Magnetization steps of spins 1/2 on an 11-site fragment of the triangular lattice

All 11 sites have spin s = 1/2. H = Σ J Sᵢ·Sⱼ over 16 bonds:
J = 1 on 1–2, 1–3, 2–3, 3–4, 3–5, 4–5, 4–6, 5–6, 6–7, 6–8, 7–8, 7–9, 8–9, 9–10, 9–11, 10–11
Bound the lowest energy E(S) of each total spin. With M the total Sᶻ, which M are provably the ground state's in H − hM?

Bounds on E(S) are rounded outwards (lower ones down, upper ones up), and the largest ε is rounded up. Gaps, steps and percentages come from the printed numbers.

The polarized state has E(11/2) = 16×0.25 = 4. A magnon Σ uᵢS⁻ᵢ lowers this by ε if εuᵢ = Σⱼ J sⱼ(uᵢ − uⱼ). Here Σⱼ J sⱼ is 1 on {1,2,10,11}, 2 on {3,6,9} and 1.5 on {4,5,7,8}, which leads to ε(ε − 3/2)²(ε − 2)²(ε³ − (7/2)ε² + (5/2)ε − 1/4)(ε³ − (11/2)ε² + (17/2)ε − 11/4) = 0. The largest ε is the top root of ε³ − (11/2)ε² + (17/2)ε − 11/4, just under 2.8808. Magnons are bosons whose hard cores and SᶻSᶻ repulsion (J > 0) only raise the energy, so E(11/2 − k) ≥ 4 − 2.8808k, and ε is the saturation field.

For S = 5/2, split H − 1.2M into solvable pieces, whose minima add up to a lower bound. S(A) sums the spins on the sites A, and a ⊗ b → c gives the sizes of two spins and of their sum. M′ is a piece's own M:
  0.6 S₁·S₂ − 0.6M′ is least at 1/2 ⊗ 1/2 → 0: 0.6×(−0.75) − 0.6×0 = −0.45; likewise S₁₀·S₁₁
  0.6 S₃·S(1,2,4,5) is least at 1/2 ⊗ 2 → 3/2: 0.6×(−1.5) = −0.9; likewise S₉·S(7,8,10,11)
  0.4 S₆·S(4,5,7,8) is least at 1/2 ⊗ 2 → 3/2: 0.4×(−1.5) = −0.6
  0.2 S(1,2,3)² − 0.6M′ is least at spin 1/2: 0.2×0.75 − 0.6×(1/2) = −0.15; likewise S(9,10,11)²
  0.2 S(3,4,5)² − 0.6M′ is least at spin 1/2: 0.2×0.75 − 0.6×(1/2) = −0.15; likewise S(7,8,9)²
  0.3 S(4,5,6)² − 0.6M′ is least at spin 1/2: 0.3×0.75 − 0.6×(1/2) = −0.075; likewise S(6,7,8)²
Bonds in several pieces get their full J: 0.6 + 0.4 = 1 on 1–2, 1–3, 3–4, 4–5, 4–6 (and bonds equivalent by symmetry). The pieces' fields total 2×0.6 = 1.2 on every site. Subtract the squares' s(s+1) terms, 3.15. The sum is −2×0.45 − 2×0.9 − 0.6 − 2×0.15 − 2×0.15 − 2×0.075 − 3.15 = −7.2, so at M = S, E(S) ≥ −7.2 + 1.2S.

A moment bound minimizes ⟨H⟩ requiring only ⟨O†O⟩ ≥ 0 for spin polynomials O of a given degree (at degree 3, scalars and vectors on connected sites), and that S² acts as S(S+1) in the moments used. From degree 2 it also uses two facts about a sector's lowest state: ⟨[H, Sᵢ·Sⱼ×Sₖ]⟩ = 0, and ⟨[O, [H, O]]⟩ ≥ 0 for O = Σ c Sᵢ·Sⱼ. At S = 5/2 the sizes are 14 (<0.1 s), 139 (0.1 s) and 232 (0.2 s) moments. Certified bounds on E(S), with the pieces retuned for each S:
S | multiplets | magnons ≥ | pieces ≥ | degree 1 ≥ | degree 2 ≥ | degree 3 ≥ | trial ≤
9/2 | 10 | 1.119 | 1.000 | −4.569 | 1.119 | 1.119 | 1.120
7/2 | 44 | −1.762 | −1.908 | −6.281 | −1.426 | −1.401 | −1.397
5/2 | 110 | −4.643 | −4.190 | −6.718 | −3.422 | −3.413 | −3.410
3/2 | 165 | −7.524 | −4.500 | −6.696 | −3.943 | −3.895 | −3.885
1/2 | 132 | −10.404 | −4.500 | −6.376 | −4.382 | −4.382 | −4.381

Relative to the spectrum's width, about 4 + 4.381 = 8.381, the worst gaps to the trial energies are 72% for magnons (at S = 1/2), 9.3% for pieces (at S = 5/2), 68% for degree 1 (at S = 9/2), 0.69% for degree 2 (at S = 3/2) and 0.12% for degree 3 (at S = 3/2).

M = S is lowest wherever its trial energy − hS is below the lower bound − hS′ of every other spin S′. That proves these steps below saturation:
  M = 1/2 between h = 0 and (−3.413 + 4.381)/2 = 0.484
  M = 5/2 between h = (−3.41 + 4.382)/2 = 0.486 and −1.401 + 3.41 = 2.009
  M = 7/2 between h = −1.397 + 3.413 = 2.016 and 1.119 + 1.397 = 2.516
  M = 9/2 between h = 1.12 + 1.401 = 2.521 and 4 − 1.12 = 2.88
The widest of these, at 5/11 of the full M, spans 53% of the saturation field. With the upper and lower bounds swapped, the same test shows that S = 3/2 is never lowest at any h ≥ 0.